A ladder of bounds on the lowest ¹Σ⁺, ³Σ⁺ and ³Π levels of LiHeH₂⁵⁺ (line, R = 1.25 bohr)

Two electrons move in the continuum around fixed nuclei: He, H(1), Li and H(2) lie on a line in that order, with spacing R, where R = 1.25. In atomic units Ĥ = h₁ + h₂ + 1/r₁₂, with h = −∇²/2 − 2/r_He − 1/r_H(1) − 3/r_Li − 1/r_H(2). Energies omit the nuclear repulsion, 2/1.25 + 2·3/1.25 + 1/2.5 + 6/2.5 + 2/3.75 ≈ 9.733. The point group is C∞v, of whose rotations about the z axis only multiples of 45° are used to sort the states. In each of the sectors ¹Σ⁺ (totally symmetric), ³Σ⁺ and ³Π (transforming like x), the levels are E₀ ≤ E₁ ≤ …, with each multiplet counted once. Enclose E₀.

Bounds are rounded outwards (lower ones and ρ down, upper ones up). Percentage gaps come from the printed numbers.

The simplest bound unites the centres. With the hydrogen-like g_A = −∇²/2 − 7/r_A, h = (2/7)g_He + (1/7)g_H(1) + (3/7)g_Li + (1/7)g_H(2), so dropping the repulsion and filling each g's shells gives at least −49 for singlets (1s²) and −30.625 for triplets (1s 2s). The states of h below −1.16 are counted by the eigenvalues above 1 of its Birman–Schwinger kernel. Expanding that in 2024 Sturmians, with a bound on the rest, shows that eigenvalue number 29 is at most 0.978, so there are only 28: 10×σ + 5×π + 3×δ + φ. Gaussian orbitals |i⟩ approximate those, and 2×π + 4×σ more allow for correlation. Bounds on their residuals prove h ≥ Σ eᵢ|i⟩⟨i| − 1.16(1 − P), where P projects on all 36. These are the main ones used below, with their radius about the centre of charge, their mean inverse distance from each kind of centre (which shows where they sit) and their e:

orbital | √⟨r²⟩ | ⟨1/r_He⟩ | ⟨1/r_H(1)⟩ | ⟨1/r_Li⟩ | ⟨1/r_H(2)⟩ | e
1σ | 0.902 | 0.41 | 0.83 | 2.99 | 0.79 | −6.915
2σ | 1.55 | 1.56 | 1.21 | 0.60 | 0.35 | −4.534
3σ | 1.63 | 1.05 | 0.99 | 0.81 | 0.73 | −3.603
4σ | 1.95 | 0.52 | 0.63 | 1.00 | 1.05 | −3.114
1π | 1.5 | 0.44 | 0.71 | 0.88 | 0.56 | −3.110
2π | 2.1 | 0.61 | 0.63 | 0.55 | 0.44 | −2.357
5σ | 2.2 | 0.47 | 0.73 | 0.57 | 0.56 | −2.317
3π | 2.8 | 0.36 | 0.45 | 0.50 | 0.45 | −1.779
4π | 2.8 | 0.44 | 0.42 | 0.44 | 0.38 | −1.604

¹Σ⁺ has 14·15/2 (σ⊗σ) + 7·8/2 (π⊗π) + 3·4/2 (δ⊗δ) + 1·2/2 (φ⊗φ) = 140 configurations. ³Σ⁺ has 14·13/2 (σ⊗σ) + 7·6/2 (π⊗π) + 3·2/2 (δ⊗δ) = 115 configurations. ³Π has 14·7 (σ⊗π) + 7·3 (π⊗δ) + 3·1 (δ⊗φ) = 122 configurations. Without repulsion a configuration has its bare energy, the sum of its e. A state with an electron outside P is only known to lie above −6.915 − 1.16 = −8.075, a ceiling on every bound from these orbitals. Bazley's projection restores part of the repulsion: by Cauchy–Schwarz, 1/r₁₂ is at least the operator that is (Q r₁₂ Q)⁻¹ on a set Q of configurations and 0 elsewhere, so that replacement lowers every level.

Alone in Q, a configuration is lifted by 1/⟨r₁₂⟩, which is less than its true ⟨1/r₁₂⟩, while the others stay at their bare energies. The lowest few are:

sector | configuration | bare | ⟨r₁₂⟩ | bare + 1/⟨r₁₂⟩ | ⟨1/r₁₂⟩
¹Σ⁺ | (1σ)² | −6.915 − 6.915 = −13.830 | 0.7344 | −12.47 | 1.86
¹Σ⁺ | 1σ 2σ | −6.915 − 4.534 = −11.449 | 2.057 | −10.96 | 0.608
¹Σ⁺ | 1σ 3σ | −6.915 − 3.603 = −10.518 | 1.677 | −9.92 | 0.856
¹Σ⁺ | 1σ 4σ | −6.915 − 3.114 = −10.029 | 1.641 | −9.42 | 0.907
³Σ⁺ | 1σ 2σ | −6.915 − 4.534 = −11.449 | 2.108 | −10.97 | 0.542
³Σ⁺ | 1σ 3σ | −6.915 − 3.603 = −10.518 | 1.789 | −9.96 | 0.706
³Σ⁺ | 1σ 4σ | −6.915 − 3.114 = −10.029 | 1.689 | −9.44 | 0.697
³Σ⁺ | 1σ 5σ | −6.915 − 2.317 = −9.232 | 2.154 | −8.77 | 0.553
³Π | 1σ 1π | −6.915 − 3.110 = −10.025 | 1.537 | −9.37 | 0.775
³Π | 1σ 2π | −6.915 − 2.357 = −9.272 | 2.257 | −8.83 | 0.528
³Π | 1σ 3π | −6.915 − 1.779 = −8.694 | 2.628 | −8.31 | 0.477
³Π | 1σ 4π | −6.915 − 1.604 = −8.519 | 2.833 | −8.17 | 0.421

With Q made of all configurations of the lowest orbitals (42 s in all), each sector's first two levels are bounded as follows:

orbitals | size of Q in ¹Σ⁺ | E₀ ≥ | E₁ ≥ | size of Q in ³Σ⁺ | E₀ ≥ | E₁ ≥ | size of Q in ³Π | E₀ ≥ | E₁ ≥
1 | 1 | −12.469 | −11.449 | 0 | −11.449 | −10.518 | 0 | −10.025 | −9.272
2 | 3 | −12.460 | −10.952 | 1 | −10.975 | −10.518 | 0 | −10.025 | −9.272
3 | 6 | −12.454 | −10.930 | 3 | −10.956 | −10.029 | 0 | −10.025 | −9.272
4 | 10 | −12.404 | −10.923 | 6 | −10.952 | −9.895 | 0 | −10.025 | −9.272
8 | 13 | −12.397 | −10.923 | 7 | −10.952 | −9.895 | 8 | −9.365 | −8.806
12 | 25 | −12.394 | −10.919 | 16 | −10.949 | −9.892 | 14 | −9.362 | −8.805
18 | 47 | −12.376 | −10.917 | 34 | −10.947 | −9.871 | 36 | −9.345 | −8.799
28 | 77 | −12.374 | −10.916 | 58 | −10.946 | −9.866 | 68 | −9.343 | −8.787
32 | 106 | −12.352 | −10.913 | 84 | −10.943 | −9.850 | 93 | −9.331 | −8.786
36 | 140 | −12.261 | −10.908 | 115 | −10.942 | −9.839 | 122 | −9.320 | −8.772

For a normalized ψ of K symmetrized correlated Gaussians, λ = ⟨Ĥ⟩ is an upper bound and r = (Ĥ − λ)ψ is the residual. If λ < ρ ≤ E₁, then (Ĥ − E₀)(Ĥ − ρ) ≥ 0, which gives Temple's E₀ ≥ λ − ‖r‖²/(ρ − λ). Even with half its kinetic energy, h is certified to stay above −13.1. So with T the electrons' kinetic energy and any s > 0, Ĥ + c ≥ (T + s)/2 for c = 26.2 + s/2. Dividing the product by Ĥ + c discounts the residual's short wavelengths, and gives the weighted bound E₀ ≥ λ − μ(ρ + c)/(ρ − λ) for a certified μ ≥ 2⟨r|(T + s)⁻¹|r⟩. Both norms are rounded up far enough to cover the rounding of λ.

¹Σ⁺ has ρ = −10.908, s = 5 and c = 28.7:

K | λ | ‖r‖² | μ | Temple's bound | weighted bound | seconds
4 | −12.024 | 25.1 | 0.171 | −34.6 | −14.751 | 0.1
8 | −12.089 | 18.6 | 0.0562 | −27.9 | −12.936 | 0.2
16 | −12.112 | 8.57 | 0.0154 | −19.23 | −12.340 | 0.5
32 | −12.1188 | 3.99 | 0.00282 | −15.42 | −12.1603 | 1.1
64 | −12.11986 | 1.82 | 0.000388 | −13.63 | −12.12556 | 3.1
128 | −12.119997 | 0.715 | 3.77×10⁻⁵ | −12.710 | −12.120551 | 8.4
256 | −12.1200098 | 0.334 | 3.71×10⁻⁶ | −12.396 | −12.1200643 | 34

In the last row ρ − λ = 1.2120098, so the weighted bound subtracts 3.71×10⁻⁶·17.792/1.2120098 ≤ 0.0000545.

³Σ⁺ has ρ = −9.839, s = 5 and c = 28.7:

K | λ | ‖r‖² | μ | Temple's bound | weighted bound | seconds
4 | −10.767 | 20.7 | 0.224 | −33.1 | −15.320 | 0.07
8 | −10.878 | 14.7 | 0.0876 | −25.1 | −12.469 | 0.1
16 | −10.917 | 9.00 | 0.0279 | −19.27 | −11.406 | 0.3
32 | −10.9293 | 4.38 | 0.00540 | −14.95 | −11.0228 | 0.7
64 | −10.9314 | 1.92 | 0.000796 | −12.69 | −10.9452 | 2.1
128 | −10.93172 | 0.938 | 8.02×10⁻⁵ | −11.791 | −10.93311 | 8.5
256 | −10.931748 | 0.385 | 8.29×10⁻⁶ | −11.285 | −10.931892 | 32

In the last row ρ − λ = 1.092748, so the weighted bound subtracts 8.29×10⁻⁶·18.861/1.092748 ≤ 0.000144.

³Π has ρ = −8.772, s = 5 and c = 28.7 (its Gaussians also reach ³Φ, which Bazley's bound puts above −8.075):

K | λ | ‖r‖² | μ | Temple's bound | weighted bound | seconds
4 | −9.205 | 16.3 | 0.114 | −46.9 | −14.452 | 0.1
8 | −9.266 | 10.3 | 0.0517 | −30.2 | −11.352 | 0.2
16 | −9.293 | 5.75 | 0.0151 | −20.4 | −9.871 | 0.6
32 | −9.300 | 3.65 | 0.00345 | −16.22 | −9.431 | 1.4
64 | −9.3018 | 1.73 | 0.000621 | −12.57 | −9.3252 | 4.0
128 | −9.30205 | 0.721 | 0.000132 | −10.67 | −9.30702 | 14
256 | −9.30209 | 0.395 | 3.09×10⁻⁵ | −10.048 | −9.30326 | 54

In the last row ρ − λ = 0.53009, so the weighted bound subtracts 3.09×10⁻⁵·19.928/0.53009 ≤ 0.00117.

Here are the lower bounds together. In brackets is each one's gap to the best upper bound, relative to the ionization energy (the ion's ground energy, from a separate trial function, less this level's upper bound: −6.911 + 12.120 = 5.209 for ¹Σ⁺, −6.911 + 10.931 = 4.020 for ³Σ⁺, −6.911 + 9.302 = 2.391 for ³Π).

method | ¹Σ⁺ | ³Σ⁺ | ³Π
united centres | −49 (708%) | −30.625 (490%) | −30.625 (892%)
bare | −13.830 (33%) | −11.449 (13%) | −10.025 (30%)
Bazley, one configuration | −12.469 (6.7%) | −10.975 (1.1%) | −9.375 (3.0%)
Bazley, 36 orbitals | −12.261 (2.7%) | −10.942 (0.26%) | −9.320 (0.75%)
Temple | −12.396 (5.3%) | −11.285 (8.8%) | −10.048 (31%)
weighted | −12.1200643 (0.0010%) | −10.931892 (0.0036%) | −9.30326 (0.049%)
E₀ ∈ | [−12.1200643, −12.1200098] | [−10.931892, −10.931748] | [−9.30326, −9.30209]

³Σ⁺ − ¹Σ⁺ is in [1.1881178, 1.1883163], and the first row whose bound on ³Σ⁺ proves that order is "bare". ³Π − ¹Σ⁺ is in [2.8167498, 2.8179743], and the first row whose bound on ³Π proves that order is "bare". Adding at least 9.733 for the centres puts ¹Σ⁺ above −2.388, at least 4.834 above separated ground-state Li⁺ + He²⁺ + H⁺ + H⁺ (at most −(3 − 5/16)² ≤ −7.222, by a screened 1s² trial function). Adding at least 9.733 for the centres puts ³Σ⁺ above −1.199, at least 5.301 above separated ground-state Li²⁺ + He⁺ + H⁺ + H⁺ (−9/2 − 2 = −6.5). The lowest triplet is ³Σ⁺, as the same methods give ³Π ≥ −9.30326, ³Δ ≥ −8.383 and at least −8.075 in every other sector. The last trial functions have these means, which are not bounds (Σ runs over the electrons, and equivalent centres are averaged):

state | kinetic energy | r₁₂ | 1/r₁₂ | Σ1/r_He | Σ1/r_H(1) | Σ1/r_Li | Σ1/r_H(2)
¹Σ⁺ | 7.221 | 0.881 | 1.542 | 0.834 | 1.702 | 5.314 | 1.571
³Σ⁺ | 6.430 | 2.28 | 0.485 | 2.165 | 1.896 | 3.502 | 1.115
³Π | 5.626 | 1.80 | 0.659 | 0.883 | 1.515 | 3.676 | 1.280